Positive kernels for the spin-1 chain with Ising couplings 1/r³ and short-range XX bonds

Each site n ∈ ℤ has a spin Sₙ of length 1 (ħ = 1), and

H = Σₙ Σᵣ J(r) SᶻₙSᶻₙ₊ᵣ + Σₙ [SˣₙSˣₙ₊₁ + SʸₙSʸₙ₊₁],

with J(r) = 1/r³ for every r ≥ 1. Bound the ground-state energy per site, e, with no cut-off on the range.

Bounds are rounded outwards (lower ones down, upper ones up), and each term of a lower bound is rounded down. Gaps and percentages come from the printed numbers.

For a block of ℓ adjacent spins with total spin T, let Q(ℓ) = (Tᶻ)² ≥ 0. Summed over positions, it holds each pair at distance r < ℓ with weight 2(ℓ − r), and each (Sᶻₙ)² with weight ℓ. Since J = 1, 1/8, 1/27, 1/64, 1/125, 1/216, … is convex, the numbers a(ℓ) = [J(ℓ − 1) − 2J(ℓ) + J(ℓ + 1)]/2 are positive: a(4) ≈ 0.00689, a(5) ≈ 0.00213, a(6) ≈ 0.000828, a(7) ≈ 0.000376, …. Per site, the sum of a(ℓ)Q(ℓ) over ℓ ≥ 4 is ½G(0) (Sᶻₙ)² + Σᵣ G(r) SᶻₙSᶻₙ₊ᵣ, where G equals J for r ≥ 3 and continues inwards along a straight line, G(2) = 101/1728, G(1) = 23/288 and G(0) = 175/1728. G is called a positive kernel because this operator is nonnegative.

Taking that operator out of H leaves J − G = 265/288 at r = 1 and 115/1728 at r = 2, the short-range terms, and the self-energy −(175/3456) (Sᶻₙ)². This is the sum of the translates of

K = (265/576) (Sᶻ₁Sᶻ₂ + Sᶻ₂Sᶻ₃) + (115/1728) Sᶻ₁Sᶻ₃ + (1/2) (Sˣ₁Sˣ₂ + Sʸ₁Sʸ₂ + Sˣ₂Sˣ₃ + Sʸ₂Sʸ₃) − (175/10368) [(Sᶻ₁)² + (Sᶻ₂)² + (Sᶻ₃)²],

and so at least K's lowest level per site. The sectors of K begin at −1.5105 for total Sᶻ = 0 (7 states), −1.456 for ±1 (6), −0.504 for ±2 (3) and 3235/3456 ≈ 0.936 for ±3 (1). So e ≥ −1.5105.

A matrix-product state of bond dimension 24, with blocks of over 49 spins bounded piecewise by Cauchy–Schwarz, gives e ≤ −1.380. It has ⟨Q(4)⟩ = 0.53, ⟨Q(5)⟩ = 0.59, ⟨Q(6)⟩ = 0.56, ⟨Q(7)⟩ = 0.59 and ⟨Q(12)⟩ = 0.58. Its Σ a(ℓ)⟨Q(ℓ)⟩ over 4 ≤ ℓ ≤ 49 is 0.0059, which is 5% of the gap from −1.380 down to −1.5105.

Using only blocks with ℓ ≥ 6 gives G(0), …, G(4) ≈ 0.0249, 0.0215, 0.0181, 0.0147, 0.01137, so J − G ≈ 0.9785, 0.1069, 0.0223, 0.0043. Sharing each remaining term unevenly among its copies on five spins gives

K = 0.15 Sᶻ₁Sᶻ₂ + 0.35 Sᶻ₂Sᶻ₃ + 0.3285 Sᶻ₃Sᶻ₄ + 0.15 Sᶻ₄Sᶻ₅ + 0.1069 Sᶻ₂Sᶻ₄ + 0.01115 Sᶻ₁Sᶻ₄ + 0.01115 Sᶻ₂Sᶻ₅ + 0.0043 Sᶻ₁Sᶻ₅ + 0.15 (Sˣ₁Sˣ₂ + Sʸ₁Sʸ₂) + 0.35 (Sˣ₂Sˣ₃ + Sʸ₂Sʸ₃) + 0.35 (Sˣ₃Sˣ₄ + Sʸ₃Sʸ₄) + 0.15 (Sˣ₄Sˣ₅ + Sʸ₄Sʸ₅) − 0.05 (Sᶻ₁)² + 0.05 (Sᶻ₂)² − 0.0124 (Sᶻ₃)² + 0.05 (Sᶻ₄)² − 0.05 (Sᶻ₅)².

The lowest sectors of K begin at −1.416 for total Sᶻ = 0, −1.41943 for ±1, −1.241 for ±2 and −0.856 for ±3. So e ≥ −1.4195 − 0.0002 (rounding of the couplings) = −1.4197.

Below, couplings that fit in a cluster are bounded by minimizing over density matrices with equal left and right marginals. The longer ones are each set to their least value, −J(r), or absorbed in a kernel that equals J at those distances. It is the straight line, or an optimized one that may hold any squares of weighted sums of 25 adjacent spins. A gap is the distance to −1.380 as a fraction of |e| ≈ 1.380.

spins | ΣJ beyond the cluster | bond by bond | gap | straight line | gap | optimized | gap | its time
3 | 0.077 | −1.567 | 14% | −1.484 | 7.5% | −1.481 | 7.3% | 0.09 s
4 | 0.040 | −1.521 | 10% | −1.477 | 7.0% | −1.475 | 6.9% | 0.2 s
5 | 0.024 | −1.442 | 4.5% | −1.416 | 2.6% | −1.416 | 2.6% | 0.4 s

Altogether −1.416 ≤ e ≤ −1.380. The lower bound comes from the table's optimized entry for five spins, by a separate certificate that is not printed. On five spins the optimized kernel leaves a gap of 0.036, 1.7 times smaller than the 0.062 from bounding far bonds one by one. The kernels there, and the uncertified means of SᶻₙSᶻₙ₊ᵣ, are:

r | J | straight-line G | optimized G | mean with the optimized G | in the trial state
0 | – | 0.0249 | 0.0308 | – | –
1 | 1.0 | 0.0215 | 0.0288 | −0.379 | −0.404
2 | 0.13 | 0.0181 | 0.0243 | 0.135 | 0.167
3 | 0.037 | 0.0147 | 0.0187 | −0.105 | −0.113
4 | 0.016 | 0.0114 | 0.0130 | −0.013 | 0.066